A one-dimensional cluster A₂B₂C with contact forces

The real line holds two bosons A of mass 1, two bosons B of mass 1 and one particle C of mass 5. H = Σpᵢ²/2mᵢ + Σgᵢⱼδ(xᵢ − xⱼ) over ten pairs (ħ = 1), where g(AA) = −2, g(AB) = −4, g(AC) = −2, g(BB) = −1 and g(BC) = 1. Is A₂B₂C stable, and where is the bottom E of its spectrum?

Decimal bounds, including those on the margin of stability, are rounded outwards (lower ones down, upper ones up). Percentages come from the printed bounds.

A pair of reduced mass μ has the cusp exp(−κ|x|), with κ = −μg: κ(AA) = 2 × 1/2 = 1, κ(AB) = 4 × 1/2 = 2, κ(AC) = 2 × 5/6 = 5/3, κ(BB) = 1 × 1/2 = 1/2 and κ(BC) = −1 × 5/6 = −5/6. So A₂ is bound at −½ × 1 × 2 = −1, AB is bound at −½ × 2 × 4 = −4, AC is bound at −½ × 5/3 × 2 = −5/3 and B₂ is bound at −½ × 1/2 × 1 = −1/4.

Hall–Post: the internal kinetic energy is the sum of the pairs' relative ones with weights (mᵢ + mⱼ)/9, and each weight divides that pair's energy. Dropping the BC repulsion leaves E ≥ −1/(2/9) − 4 × 4/(2/9) − 2 × (5/3)/(2/3) − (1/4)/(2/9) = −661/8 = −82.6250.

Barta: E is at least the least Hψ/ψ of any positive ψ. The product ψ of the ten cusps cancels every δ, and decays in each gap at the rate a = Σκ of the pairs spanning it. With vᵢ = −∂ᵢ ln ψ/mᵢ, the 16 orderings up to reflection have
ordering | a | v | Hψ/ψ = −Σ½mv² | probability
AABBC | 20/3, 34/3, 7, 5/3 | −20/3, −14/3, 13/3, 16/3, 1/3 | −57 | 0.0388
AABCB | 20/3, 34/3, 7, 11/3 | −20/3, −14/3, 13/3, 2/3, 11/3 | −151/3 | 0.0176
AACBB | 20/3, 34/3, 19/3, 11/3 | −20/3, −14/3, 1, 8/3, 11/3 | −413/9 | 0.0195
ABABC | 20/3, 19/3, 7, 5/3 | −20/3, 1/3, −2/3, 16/3, 1/3 | −37 | 0.0694
ABACB | 20/3, 19/3, 7, 11/3 | −20/3, 1/3, −2/3, 2/3, 11/3 | −91/3 | 0.0316
ABBAC | 20/3, 19/3, 5, 5/3 | −20/3, 1/3, 4/3, 10/3, 1/3 | −29 | 0.0972
ABBCA | 20/3, 19/3, 5, 20/3 | −20/3, 1/3, 4/3, −1/3, 20/3 | −137/3 | 0.0243
ABCAB | 20/3, 19/3, 19/3, 11/3 | −20/3, 1/3, 0, 8/3, 11/3 | −293/9 | 0.0349
ABCBA | 20/3, 19/3, 19/3, 20/3 | −20/3, 1/3, 0, −1/3, 20/3 | −401/9 | 0.0096
ACABB | 20/3, 5, 19/3, 11/3 | −20/3, 1/3, −4/3, 8/3, 11/3 | −101/3 | 0.0442
ACBAB | 20/3, 5, 19/3, 11/3 | −20/3, 1/3, −4/3, 8/3, 11/3 | −101/3 | 0.0442
BAABC | 11/3, 19/3, 7, 5/3 | −11/3, −8/3, −2/3, 16/3, 1/3 | −25 | 0.1262
BAACB | 11/3, 19/3, 7, 11/3 | −11/3, −8/3, −2/3, 2/3, 11/3 | −55/3 | 0.0574
BABAC | 11/3, 19/3, 5, 5/3 | −11/3, −8/3, 4/3, 10/3, 1/3 | −17 | 0.1767
BACAB | 11/3, 19/3, 19/3, 11/3 | −11/3, −8/3, 0, 8/3, 11/3 | −185/9 | 0.0317
BBAAC | 11/3, 19/3, 5, 5/3 | −11/3, −8/3, 4/3, 10/3, 1/3 | −17 | 0.1767
The least value, in AABBC, proves E ≥ −57. The probabilities go as 1/Πa, halved for ABCBA and BACAB with no separate mirror image, and averaging with their unrounded values gives E ≤ −26.8537.

The v need not be a gradient. Squaring ∂ᵢ + mᵢvᵢ proves E ≥ −max Σ½mv² whenever the separation speeds of two neighbours, before and after their exchange, add up to at least −2g: 4 for AA, 8 for AB, 4 for AC, 2 for BB and −2 for BC. The optimum rounds to this, with v reversed and negated in mirror images.
ordering | v | Σ½mv²
AABBC | −5.11, −3.11, 2.97, 3.97, 0.26 | 30.352
AABCB | −5.44, −3.44, 3.46, 0.62, 2.33 | 30.37485
AACBB | −5.65, −3.65, 0.95, 1.79, 2.79 | 30.37285
ABABC | −5.81, −1.43, 0.49, 4.89, 0.38 | 30.3376
ABACB | −6.41, −1.55, −0.45, 0.98, 3.49 | 30.3376
ABBAC | −6.52, −1.54, −0.54, 3.06, 1.11 | 30.34885
ABBCA | −5.21, 0.31, 1.31, −0.39, 5.56 | 30.3152
ABCAB | −5.77, −0.49, −0.16, 2.41, 4.61 | 30.3606
ABCBA | −5.5, 0.3, 0, −0.3, 5.5 | 30.34
ACABB | −5.77, −0.14, −0.74, 3.12, 4.12 | 30.32365
ACBAB | −5.6, 0.23, −2.1, 2.04, 4.52 | 30.31325
BAABC | −5.49, −1.87, 0.13, 5.11, 0.42 | 30.324
BAACB | −5.79, −2.65, −0.65, 1.06, 3.75 | 30.3248
BABAC | −5.98, −2.96, 0, 3.02, 1.19 | 30.36145
BACAB | −5.01, −2.29, 0, 2.29, 5.01 | 30.3442
BBAAC | −5.24, −4.24, 0.8, 2.8, 1.17 | 30.37985
In BAABC, for instance, BA has 3.62 + 4.38 = 8 with ABABC, AA has 2 × 2 = 4, AB has 4.98 + 3.02 = 8 with BABAC and BC has −4.69 + 2.69 = −2 with BAACB. Hence E ≥ −30.37985.

For an upper bound, let the rate in a gap depend freely on the two groups that it separates: a = 6 for A–AB₂C, 4.6 for B–A₂BC, 3.4 for C–A₂B₂, 10.1 for A₂–B₂C, 7.1 for AB–ABC, 6.5 for AC–AB₂, 7.7 for B₂–A₂C and 7.6 for BC–A₂B.
ordering | probability | v | Σ½mv² | contacts Σga
AABBC | 0.0510 | −6, −4.1, 2.5, 4.2, 0.68 | 39.51 | −12 − 40.4 − 7.6 + 3.4 = −56.6
AABCB | 0.0377 | −6, −4.1, 2.5, 0.6, 4.6 | 41.01 | −12 − 40.4 + 7.6 + 4.6 = −40.2
AACBB | 0.0372 | −6, −4.1, 0.48, 3.1, 4.6 | 42.37 | −12 − 20.2 + 7.7 − 4.6 = −29.1
ABABC | 0.0726 | −6, −1.1, −0.5, 4.2, 0.68 | 28.71 | −24 − 28.4 − 30.4 + 3.4 = −79.4
ABACB | 0.0536 | −6, −1.1, −0.5, 0.6, 4.6 | 30.21 | −24 − 28.4 − 15.2 + 4.6 = −63
ABBAC | 0.0849 | −6, −1.1, 0.6, 3.1, 0.68 | 24.75 | −24 − 7.1 − 26 − 6.8 = −63.9
ABBCA | 0.0481 | −6, −1.1, 0.6, 0.1, 6 | 36.81 | −24 − 7.1 + 6.5 − 12 = −36.6
ABCAB | 0.0574 | −6, −1.1, 0, 2.5, 4.6 | 32.31 | −24 + 7.1 − 14.2 − 18.4 = −49.5
ABCBA | 0.0220 | −6, −1.1, 0, 1.1, 6 | 37.21 | −24 + 7.1 + 7.1 − 24 = −33.8
ACABB | 0.0578 | −6, −0.1, −1.2, 3.1, 4.6 | 34.13 | −12 − 13 − 30.8 − 4.6 = −60.4
ACBAB | 0.0627 | −6, −0.1, −0.6, 2.5, 4.6 | 31.91 | −12 + 6.5 − 28.4 − 18.4 = −52.3
BAABC | 0.0947 | −4.6, −2.5, −0.5, 4.2, 0.68 | 23.81 | −18.4 − 14.2 − 30.4 + 3.4 = −59.6
BAACB | 0.0700 | −4.6, −2.5, −0.5, 0.6, 4.6 | 25.31 | −18.4 − 14.2 − 15.2 + 4.6 = −43.2
BABAC | 0.1107 | −4.6, −2.5, 0.6, 3.1, 0.68 | 19.85 | −18.4 − 28.4 − 26 − 6.8 = −79.6
BACAB | 0.0375 | −4.6, −2.5, 0, 2.5, 4.6 | 27.41 | −18.4 − 14.2 − 14.2 − 18.4 = −65.2
BBAAC | 0.1021 | −4.6, −3.1, 1.2, 3.1, 0.68 | 22.07 | −4.6 − 30.8 − 13 − 6.8 = −55.2
The unrounded entries give E ≤ −28.8615, and sums of 3, 8 and 24 such functions, with identical particles told apart and then symmetrized, give −29.0247, −29.2198 and −29.3350 (2.4 s).

Against E ≤ −29.3350, relative gaps are 182% for Hall–Post, 94% for Barta and 3.4% for the unrounded v, whose bound is −30.3428 (30 ms). Dropping the BC repulsion lowers that to −33.841. Uncertified, the optimum's multipliers (and the trial state) give probability 0.075 (0.097) to BABAC, 0.071 (0.089) to BBAAC and 0.093 (0.085) to BAABC, the trial state's three likeliest orderings, while ⟨δ⟩ is 2.65 (2.61) for AA, 2.84 (2.80) for AB, 2.59 (2.43) for AC, 2.11 (2.20) for BB and 1.29 (1.65) for BC.

The same bound on the fragments gives thresholds of at least −26.0043 for C + A₂B₂, at least −16.5114 for B + A₂BC, at least −11.5053 for AC + AB₂, at least −11.4912 for BC + A₂B, at least −11.1350 for A + AB₂C, at least −9.6288 for AB + ABC, at least −6.0488 for B₂ + A₂C and at least −1.2500 for A₂ + B₂C. So A₂B₂C is stable, by at least 3.3307, or about 11% of |E|.